Consistent marginals for the spin-1 Heisenberg diamond chain

Each cell n ∈ ℤ has spins aₙ, bₙ and cₙ of length 1 (ħ = 1), and

H = Σₙ [aₙ·bₙ + aₙ·cₙ + bₙ·aₙ₊₁ + cₙ·aₙ₊₁ + 2 bₙ·cₙ].

Bound the ground-state energy per cell, e, by requiring a cluster's density matrix to look translation invariant.

Gaps and percentages come from the printed, rounded numbers. A tiny safety margin can put a bound just below a level that is a round number.

On the consecutive sites a₁, b₁, c₁, a₂, b₂, c₂ (written a₁…c₂), sharing each term equally among its copies gives

K = (1/2) (a₁·b₁ + a₂·b₂ + a₁·c₁ + a₂·c₂) + b₁·a₂ + c₁·a₂ + b₁·c₁ + b₂·c₂,

whose translates add up to H. The lowest sectors of K begin at −5.500 for total spin 0 (15 multiplets), −5.323 for 1 (36) and −4.249 for 2 (40). So e ≥ −5.5 (bounds are verified and rounded outwards). Averaged over translations, the true state has the same reduced density matrix (marginal) on a₁b₁c₁ and a₂b₂c₂, and minimizing ⟨K⟩ under that condition raises the bound to −5. To see what matters, each row below requires one more operator to have the same mean on all its copies in the cluster. Each was picked for its gain and simplicity, from up to 13 tried at that step.

operator | copies' means in the previous optimal density matrix | e ≥ | part of the full gain so far
bₙ·cₙ | 1.00, −2.00 | −5 | 100%

The multipliers of these conditions add terms that cancel between translates. Rounded, they give the certificate

K′ = 0.5 a₁·b₁ + 0.5 a₂·b₂ + 0.5 a₁·c₁ + 0.5 a₂·c₂ + b₁·a₂ + c₁·a₂ + 1.5 b₁·c₁ + 0.5 b₂·c₂.

The lowest sectors of K′ begin at −5.00000 for total spin 0, −4.823 for 1 and −4.249 for 2. So e ≥ −5.00001. The last row's −5 was confirmed in exact arithmetic, in a separate certificate.

Matrix-product states of bond dimension χ give e ≤ −4.473 (χ = 2), −4.631 (χ = 4), −4.795 (χ = 8), −4.800 (χ = 16) and −4.802 (χ = 32). The best product state found has −3.000, so the correlation energy is about 1.802. The table's three lower bounds impose no condition, equal means for the terms of H, and equal marginals. The gap from the third to −4.802 is given relative to the correlation energy.

best cluster tried of each length | states | no condition | terms of H | marginals | gap | time
a₁…a₂ | 81 | −5 | −5 | −5 | 11% | 0.4 s
a₁…b₂ | 243 | −5.532 | −5 | −5 | 11% | 0.2 s
a₁…c₂ | 729 | −5.5 | −5 | −5 | 11% | 0.2 s
a₁…a₃ | 2187 | −4.916 | −4.874 | −4.873 | 3.9% | 0.6 s
a₁…b₃ | 6561 | −5.228 | −4.874 | −4.873 | 3.9% | 5 s

Hence −4.873 ≤ e ≤ −4.802. The lower bound comes from the marginals on a₁…b₃, by a separate certificate that is not printed. On a₁…b₃, operators outside H close 1% of the gap left at −4.874.

uncertified mean | optimum on 6 spins | on 8 | trial state
aₙ·bₙ | −0.750 | −0.718 | −0.701
aₙ·cₙ | −0.750 | −0.718 | −0.701
bₙ·aₙ₊₁ | −0.750 | −0.718 | −0.701
cₙ·aₙ₊₁ | −0.750 | −0.718 | −0.701
bₙ·cₙ | −1.000 | −1.000 | −1.000

The optimum has entropy under 0.01 bits on a₁…c₂ but 1.87 on a₁b₁c₁, a drop that no translation-invariant state can have. On a₁…b₃ the drop is 1.5 bits.

With coefficient g on O = bₙ·cₙ, equal marginals within a₁…b₃ and freshly optimized trial states with χ ≤ 16 give:

g | e ≥ | e ≤ | product state | gap | ⟨O⟩ at the optimum | in the trial state
0.5 | −4.455 | −4.393 | −3.500 | 6.9% | 0.975 | 1.000
1 | −3.984 | −3.893 | −3.000 | 10% | 0.852 | 1.000
2 | −4.873 | −4.800 | −3.000 | 4.1% | −1.000 | −1.000
3 | −6.000001 | −5.999999 | −3.666667 | 0.000086% | −1.793 | −2.000
4 | −8.000001 | −7.999999 | −4.500000 | 0.000057% | −2.000 | −2.000